Delsarte–Yudin and Cohn–Woo three-point bounds for 29 axes on ℝP⁴ with the Yukawa repulsion exp(−3r)/r

N = 29 undirected axes in ℝ⁵ act as classical particles. Two at an angle θ have the distance r = sin θ. The energy E sums exp(−3r)/r over all 406 pairs, and E₀ is its minimum.

Bounds are rounded outwards (lower ones down, upper ones up). The percentages that pairs and triples leave or close come from the printed bounds.

Write exp(−3r)/r as f(t), with t = cos²θ. The zonal polynomials of ℝP⁴ are P₁ = (5t − 1)/4, P₂ = (21t² − 14t + 1)/8, P₃ = (429t³ − 495t² + 135t − 5)/64, P₄ = (2431t⁴ − 4004t³ + 2002t² − 308t + 7)/128, … By the addition theorem, each structure factor S_k = 1 + (2/29) Σ_pairs P_k(t) is a sum of squares. For h = Σ c_k P_k,
E = 420.5 c₀ − 14.5 h(1) + Σ_pairs (f − h) + 14.5 Σ_(k≥1) c_k S_k,
so E₀ ≥ 420.5 c₀ − 14.5 h(1) if h ≤ f and c₁, c₂, … ≥ 0.

Where should h touch f? The uniform moments are ⟨t^j⟩ = 1/5, 3/35, 1/21, … If S₁ to S_m vanished, a particle's 28 partners would have Σ t^j = 29⟨t^j⟩ − 1 = 24/5, 52/35, 8/21, … up to j = m. Rule m, the Gauss or Radau quadrature for these sums, puts w partners at each root t of a polynomial. As f's derivatives are nonnegative, its Hermite interpolant there is an h ≤ f. Each has c_k ≥ 0, and proves E₀ ≥ 14.5 Σ w f. The last column is the rule's own 1 + Σ w P_(m+1)(t), which no real configuration can make negative. All entries are calculated from the unrounded t and w.
m | polynomial | t (w) | f(t) | lower bound | S_(m+1)
1 | 35t − 6 | 6/35 (28) | 0.07159 | 29.06 | −1.7
2 | t(42t − 13) | 0 (12.49), 0.310 (15.51) | 0.04979, 0.09949 | 31.390 | 0.53
At m = 3, 147t² − 28t − 3 has a root outside (0, 1). Rule 2 has S₄ = 2.5, S₅ = −0.26, S₆ = 1.3, S₇ = 1.2, S₈ = 0.99. Imposing S_k ≥ 0 up to k = 14 gives 31.430.

For an explicit h of degree 2, round the nodes to 0, 0.3, 0.3 (doubled where h is tangent). Calculated unrounded and shown to 5 decimals, f's divided differences are
order 0: 0.04979, 0.09714, 0.09714
order 1: 0.15783, 0.24353
order 2: 0.28568
h = 0.04979 + 0.15783t + 0.28568t(t − 0.3)
= 0.04979 + 0.07213t + 0.28568t²
= 0.0887 + 0.21006 P₁ + 0.10883 P₂.
Here f − h = t(t − 0.3)² f⁽³⁾(ξ)/6 ≥ 0, h(1) = 0.40759 and E₀ ≥ 31.38.

Could real particles follow rule 2? Call its shells A, B. The polynomials ℓ_a = Σ ℓ_ak P_k that are 1 on shell a and 0 on the others are 0.3538 − 2.5846 P₁, 0.6462 + 2.5846 P₁. Sums of their products would be uniform averages, so a pair in shell c, at t, would carry 29 Σ ℓ_ak ℓ_bk P_k(t)/n_k − ℓ_a(1)δ_bc − ℓ_b(1)δ_ac triangles with the other sides a and b, where n_k = 1, 14 counts harmonics. The table uses the unrounded t and ℓ.
ab on c | Gram determinant (best signs) | count
AA on A | 1 | 4.633
AB on A | 0.69 | 6.859
BB on A | 0.381 | 8.649
AA on B | 0.69 | 5.525
AB on B | 0.381 | 6.967
BB on B | 0.416 | 7.541
The counts aren't all integers.

For three distinct particles x, y, z let u = x·y, v = x·z, p = y·z − uv and q = (1 − u²)(1 − v²). The zonal polynomials of the azimuths about x become Q₀ = 1, Q₁ = p, Q₂ = (4p² − q)/3, Q₃ = 2p³ − pq, Q₄ = (16p⁴ − 12p²q + q²)/5, Q₅ = (16p⁵ − 16p³q + 3pq²)/3, … Averaged over triples, for i, j of the parity of k, M_k[i, j] = 27⟨u^i v^j Q_k⟩ + ⟨u^(i+j) (1 − u²)^k⟩ is positive semidefinite, by the same addition theorem, and the Gram determinant requires q ≥ p². A semidefinite program adds this up to total degree D, and interval arithmetic verifies its bound (D = 24 lost precision and is left out).
D | moments | nearest shells t (w) with w > 0.06, uncertified | lower bound | seconds
8 | 14 | 0.01 (13.1), 0.32 (14.9) | no gain | 0.3
12 | 33 | 0 (9.1), 0.03 (4), 0.32 (14.8) | 31.438 | 0.7
16 | 63 | 9×10⁻⁵ (9.3), 0.04 (3.9), 0.16 (1.1), 0.33 (13.7) | 31.490 | 0.97
20 | 107 | 0.0002 (10.1), 0.03 (1.3), 0.11 (2.9), 0.32 (11.8), 0.35 (1.8) | 31.497 | 8.8

The best of 1000 numerical descents has, numerically, 6 kinds of site (8 + 8 + 8 + 2 + 2 + 1), with t from 0 to 0.409. Its verified energy gives 31.497 ≤ E₀ ≤ 31.644. Random positions average 44.50, so the correlation energy (the amount that the upper bound saves) is 12.86. Pairs alone leave 1.7% of the correlation energy. Triples close 0% of that at D = 8, 3.7% at D = 12, 28.0% at D = 16 and 31.3% at D = 20, leaving 1.1%.

At D = 16 the gain over pairs (uncertified) falls to 84% without q ≥ p², 94% without M₀, 33% without M₁, 22% without M₂, 19% without M₃, 64% without M₄ and 62% without M₅. These tests don't cover the other constraints. At D = 20, S₁ to S₆ are 0.00015, 0.0081, 0.64, 2.2, 0.14, 1.1 in the relaxed optimum and 0.00047, 0.017, 0.77, 1.9, 0.47, 0.91 in the trial. On the trial, the certificate's slack comes from M₅ (25%), penalized triangles (24%), M₄ (19%), M₂ (18%), M₃ (8%) and smaller terms (6%). No pair's slack can exceed the gap, so interval bounds on it show that a ground state has every r ≥ 0.29.